Free energy of a lattice gas with plaquette interactions

Each site of the infinite square lattice is empty (0) or occupied (1). Every 2×2 block has Boltzmann weight 2 with no particle or three particles; 1 with just an adjacent pair, just a diagonal pair or four particles; and is otherwise forbidden. Bound κ = lim Z^(1/N), where Z sums these weights on a rectangle of N sites with free boundaries. The free energy per site is −kT ln κ.

Bounds are rounded outwards (lower ones down, upper ones up). Gaps and percentages come from the printed numbers.

Let λₙ and μₙ be the growth factors of Z per row on an open strip and on a cylinder, with rows of n sites. Building Z column by column instead uses a matrix S that is symmetric, because the weights are mirror symmetric. Rayleigh's principle for S, with half of a strip as trial vector, gives κ^(n−m) ≥ λₙ/λₘ for odd m < n, and tr Sⁿ gives κⁿ ≤ μₙ for even n (Calkin–Wilf).

Each growth factor is the top eigenvalue of a transfer matrix T. Rows equivalent under spatial symmetry form one class, as do those joined by a slash, which continue alike. Entry (i, j) sums the weights of all rows of class j that can follow one of class i. Rows that are forbidden, or that nothing can follow, are left out.

Strip of 1, on 0, 1: T = [1 1; 1 1], so λ₁ = 2.
Strip of 2, on 00, 01, 11: T = [2 0 1; 0 2 2; 1 4 1] has the characteristic factor x² − 3x − 7, so λ₂ = (3 + √37)/2 ≈ 4.5414.
Cylinder of 2, joined both ways round, on 00, 01, 11: T = [4 0 1; 0 2 4; 1 8 1] has the characteristic factor x³ − 7x² − 19x + 122, so μ₂ ≈ 7.3183.
Strip of 3, on 000, 001, 010/101, 011, 111: T = [4 0 0 0 1; 0 2 0 1 2; 0 0 2 4 4; 0 1 4 5 2; 1 4 8 4 1] maps (5, 11, 29, 31, 38) to (58, 129, 334, 358, 443), so 334/29 ≤ λ₃ ≤ 129/11. Numerically, λ₃ ≈ 11.577.
Cylinder of 3, on 000, 001, 011, 111: T = [8 0 0 1; 0 2 1 4; 0 1 9 4; 1 12 12 1] maps (6, 15, 30, 40) to (88, 220, 445, 586), so 586/40 ≤ μ₃ ≤ 445/30. Numerically, μ₃ ≈ 14.752.
Strip of 4, on 0000, 0001, 0010, 0011, 0101, 0110, 0111, 1001, 1011, 1111: T = [8 0 0 0 0 0 0 0 0 1; 0 4 0 0 0 0 1 0 0 2; 0 0 2 4 0 0 2 0 1 4; 0 0 4 3 0 0 4 0 2 2; 0 0 0 0 2 2 8 0 4 8; 0 0 0 0 4 1 4 1 8 4; 0 1 2 4 8 2 5 2 10 2; 0 0 0 0 0 1 4 2 0 4; 0 0 1 2 4 4 10 0 5 4; 1 4 8 4 16 4 4 4 8 1] maps (12, 28, 70, 75, 172, 145, 196, 72, 187, 248) to (344, 804, 2011, 2159, 4934, 4177, 5624, 2065, 5375, 7132), so 344/12 ≤ λ₄ ≤ 4177/145. Numerically, λ₄ ≈ 28.728.
Cylinder of 4, on 0000, 0001, 0011, 0101, 0111, 1111: T = [16 0 0 0 0 1; 0 4 0 0 1 4; 0 0 3 0 8 4; 0 0 0 2 16 16; 0 1 8 8 25 4; 1 16 16 32 16 1] maps (10, 32, 65, 178, 184, 253) to (413, 1324, 2679, 7348, 7588, 10455), so 2679/65 ≤ μ₄ ≤ 1324/32. Numerically, μ₄ ≈ 41.268.
Cylinder of 6, on 000000, 000001, 000011, 000101, 000111, 001001, 001011, 001111, 010101, 010111, 011011, 011111, 111111: T = [64 0 0 0 0 0 0 0 0 0 0 0 1; 0 16 0 0 0 0 0 0 0 0 0 1 4; 0 0 8 0 0 0 0 1 0 0 0 8 4; 0 0 0 4 16 0 0 0 0 1 0 12 16; 0 0 0 16 5 0 0 8 0 4 0 24 4; 0 0 0 0 0 4 0 16 0 0 1 8 16; 0 0 0 0 0 0 11 12 0 8 4 40 16; 0 0 1 0 8 8 24 26 0 32 4 40 4; 0 0 0 0 0 0 0 0 2 24 12 96 64; 0 0 0 1 4 0 16 32 8 57 24 108 16; 0 0 0 0 0 1 16 8 8 48 33 72 16; 0 1 8 12 24 4 80 40 32 108 36 57 4; 1 24 24 96 24 48 192 24 128 96 48 24 1], so μ₆ ≈ 253.93.

Each eigenvalue lies between a Rayleigh quotient and the largest ratio (Tv)ᵢ/vᵢ of a positive vector (Collatz–Wielandt), and what follows uses those enclosures unrounded, or the exact values. The table skips some odd n, takes the best m, and gives the least gap so far in ln κ over the estimated entropy, Δ ≈ 0.46 per site.
n | m | κ ≥ | κ ≤ | gap/Δ | time
2 | 1 | 2.2706 | 2.7053 | 38% | <0.01 s
3 | 1 | 2.4059 | – | 25% | <0.01 s
4 | 3 | 2.4814 | 2.5346 | 4.6% | <0.01 s
5 | 3 | 2.5050 | – | 2.6% | <0.01 s
6 | 3 | 2.5045 | 2.5165 | 1.0% | <0.01 s
8 | 5 | 2.5103 | 2.5135 | 0.28% | <0.01 s
10 | 7 | 2.51195 | 2.51282 | 0.075% | 0.01 s
12 | 9 | 2.51243 | 2.51269 | 0.022% | 0.04 s
14 | 11 | 2.512583 | 2.512658 | 0.0065% | 0.1 s
15 | 13 | 2.512630 | – | 0.0024% | 0.1 s
16 | 13 | 2.512628 | 2.512651 | 0.0018% | 0.5 s

Parity matters here: λ₃/λ₂ = 2.549 exceeds κ and μ₃^(1/3) = 2.453 is below κ. In ln κ, the row n = 4 lies 2.7% of Δ below the best lower bound and 1.9% above the best upper one, whereas the naive λ₄^(1/4) = 2.315 lies 18% below the lower.

Altogether 2.512630 ≤ κ ≤ 2.512651, so 0.9213300 ≤ ln κ ≤ 0.9213384. Averaging each interaction independently, like Pauling, gives κ ≈ 2 × 17/16 = 2.1250, whose logarithm lies 36% of Δ below the lower bound.